Bounds on ground-state correlations in the t–J model on the dimerized zigzag ladder at n = 7/8

Spin-½ electrons move on an infinite one-dimensional lattice with sites A and B in each cell, and the operators c are projected so that no site is doubly occupied. Each cell's bonds, with the far end's cell offset in brackets, are of three types:
  α (strong): A–B, with t = 1, J = 0.4
  β (weak): B–A(1), with t = 0.8, J = 0.26
  γ (second neighbours): A–A(1), B–B(1), with t = −0.3, J = 0.04
Each site has four bonds.

  H = Σ_bonds [−t T_ij + J(S_i·S_j − (1/4) n_i n_j)],

with T_ij = Σ_σ (c†_iσ c_jσ + h.c.), n_i = n_i↑ + n_i↓ and S_i the spin at i. There are n = 7/8 electrons per site, or 7/4 per cell, and e is the ground-state energy per site. What can be proved about ⟨n(A0) n(A1)⟩ and ⟨T(A0,A1)⟩ and about other local means, in any ground state averaged over the translations and point symmetries of H? Sites are named by position, so B1 is site B of cell 1.

Bounds and proved ranges are rounded outwards (lower ends down, upper ends up), and a tiny safety margin can shift even round values. Percentages and ratios come from the printed numbers.

Averaging also over spin rotations changes none of the means bounded here. The state's expectation values (moments) have the given density, and obey four more kinds of constraint. Minimizing and maximizing a mean over all symmetric moments that do so is a semidefinite program, whose dual certifies the range.

Positivity: ⟨O†O⟩ ≥ 0 for every O on one bond, and for all linear combinations of the following. Operators are taken from windows: those of radius 0 to 3, counted in bonds, around the sites A0 B0 A1 B1 hold 4, 8, 12 and 16 sites. The largest supplies c_i. That of radius 0 supplies S_i; n_i; c†_i c_j; c_i c_j; ñ_i c_j; S_i c_j; S_i S_j; c†_i c_j c_k; S_i c_l. Here a pair i, j is a bond; a triple i, j, k is any three connected sites; l is two bonds from i; ñ_i = n_i − 2/3. Adjoints and all spin components are included. Positivity is also imposed for all O on the sites A0 B0 A1 B1. These involve 323 moments and give e ≥ −0.4239.

Energy: a ground state lies below every trial state. Uncorrelated sites, filled at random, have energy about −0.0708. A Fermi sea with one fixed spin direction on each site in a quadrupled cell (a net spin of 0.19 per site, densities that differ by up to 0.32 on equivalent sites) gives e ≤ −0.3229. Matrix-product states of bond dimension 16, 40 and 100 give e ≤ −0.3897, −0.3900 and −0.3901. So the moments' energy is held below −0.3901.

Stationarity: ⟨[H, O]⟩ = 0 for every number-conserving O. A search among O of low degree gave three independent equations with no new moments, raising the bound to −0.4234. An example follows. We write S_ij = ½ c†_i σ c_j + h.c. (σ being the Pauli matrices).
O = Σ_σ c†_iσ c_jσ − h.c., with i = A2, j = A1, gives after merging equivalent terms
  −0.8⟨T(A1,B1)⟩ − ⟨T(A1,B2)⟩ + ⟨T(B1,A2)⟩ + 0.8⟨T(B0,A2)⟩ − 0.5⟨n(A1) T(B1,A2)⟩ + 0.035⟨n(B1) T(A1,A2)⟩ + 0.4⟨n(A2) T(A1,B1)⟩ + 2⟨S(A1)·S(B1,A2)⟩ − 0.14⟨S(B1)·S(A1,A2)⟩ − 1.6⟨S(A2)·S(A1,B1)⟩ + 0.5⟨n(A2) T(A1,B2)⟩ − 0.1⟨n(B2) T(A1,A2)⟩ − 2⟨S(A2)·S(A1,B2)⟩ + 0.4⟨S(B2)·S(A1,A2)⟩ + 0.01⟨n(A0) T(A1,A2)⟩ − 0.01⟨n(A2) T(A0,A1)⟩ − 0.04⟨S(A0)·S(A1,A2)⟩ + 0.04⟨S(A2)·S(A0,A1)⟩ + 0.065⟨n(B0) T(A1,A2)⟩ − 0.4⟨n(A1) T(B0,A2)⟩ − 0.26⟨S(B0)·S(A1,A2)⟩ + 1.6⟨S(A1)·S(B0,A2)⟩ = 0.
Without stationarity, the moments found at the lowest and highest ⟨n(A0) n(A1)⟩ make it 0.0006 and 0.09.

Stability: the state is a ground state of H − μN for some chemical potential μ, so ⟨O†[H − μN, O]⟩ ≥ 0. This is imposed for linear combinations of one-site operators from the window of radius 0. Since μ is unknown, they have to conserve N. For Hermitian O it is the sum rule ⟨[O, [H, O]]⟩ ≥ 0:
  O = n(A1) gives ⟨T(A1,B1)⟩ − 0.6⟨T(A1,A2)⟩ + 0.8⟨T(B0,A1)⟩ ≥ 0;
  O = Sᶻ(A1) gives 0.25⟨T(A1,B1)⟩ − (4/15)⟨S(A1)·S(B1)⟩ − 0.15⟨T(A1,A2)⟩ − (4/75)⟨S(A1)·S(A2)⟩ + 0.2⟨T(B0,A1)⟩ − (13/75)⟨S(B0)·S(A1)⟩ ≥ 0.

The table has the proved ranges as constraints are added, and then as some are weakened again.
constraints | ⟨n(A0) n(A1)⟩ | ⟨T(A0,A1)⟩ | seconds
single bonds and energy | 0.7499 to 0.8751 | −0.251 to 0.251 | <0.1
positivity and energy | 0.7499 to 0.7938 | −0.251 to 0.071 | 1
+ stationarity | 0.7499 to 0.7932 | −0.251 to 0.069 | 1
+ stability | 0.7499 to 0.7932 | −0.251 to 0.069 | 1
all four, with the mean-field ceiling −0.3229 | 0.7499 to 0.8463 | −0.251 to 0.209 | 1
no energy ceiling | 0.7499 to 0.8751 | −0.251 to 0.224 | 0.9
no energy ceiling and no stability | 0.7499 to 0.8751 | −0.251 to 0.251 | 0.7
For ⟨n(A0) n(A1)⟩, stationarity narrows the range by 1.4%. With no ceiling it is 2.9 times as wide. For ⟨T(A0,A1)⟩, stationarity narrows the range hardly at all. With no ceiling it is 1.5 times as wide, and there stability cuts 5.4% of the range.

With all constraints, the proved ranges are these, beside uncertified values.
mean | bonds apart | proved range | best trial state | mean field
⟨T(A0,A1)⟩ | 1 | −0.251 to 0.069 | −0.148 | −0.154
⟨T(A0,B0)⟩ | 1 | 0.107 to 0.251 | 0.218 | 0.222
⟨T(B0,A1)⟩ | 1 | 0.109 to 0.251 | 0.207 | 0.208
⟨T(A0,B1)⟩ | 2 | −0.251 to 0.251 | −0.144 | 0.094
⟨S(B0)·S(A1)⟩ | 1 | −0.402 to 0.182 | −0.057 | −0.048
⟨S(A0)·S(A1)⟩ | 1 | −0.289 to 0.196 | 0.054 | 0.093
⟨S(A0)·S(B0)⟩ | 1 | −0.532 to 0.059 | −0.397 | −0.053
⟨S(A0)·S(B1)⟩ | 2 | −0.559 to 0.189 | −0.212 | −0.013
⟨n(A0) n(A1)⟩ | 1 | 0.7499 to 0.7932 | 0.7517 | 0.7500
⟨n(B0) n(A1)⟩ | 1 | 0.749 to 0.784 | 0.750 | 0.750
⟨n(A0) n(B0)⟩ | 1 | 0.749 to 0.779 | 0.750 | 0.750
⟨n(A0) n(B1)⟩ | 2 | 0.749 to 0.828 | 0.754 | 0.750

The sign of the spin correlation is left open for ⟨S(B0)·S(A1)⟩, ⟨S(A0)·S(A1)⟩, ⟨S(A0)·S(B0)⟩ and ⟨S(A0)·S(B1)⟩. The ranges exclude none of the mean-field values. The energy itself is known to 10% of the 0.3193 gained over the uncorrelated sites: −0.4234 ≤ e ≤ −0.3901.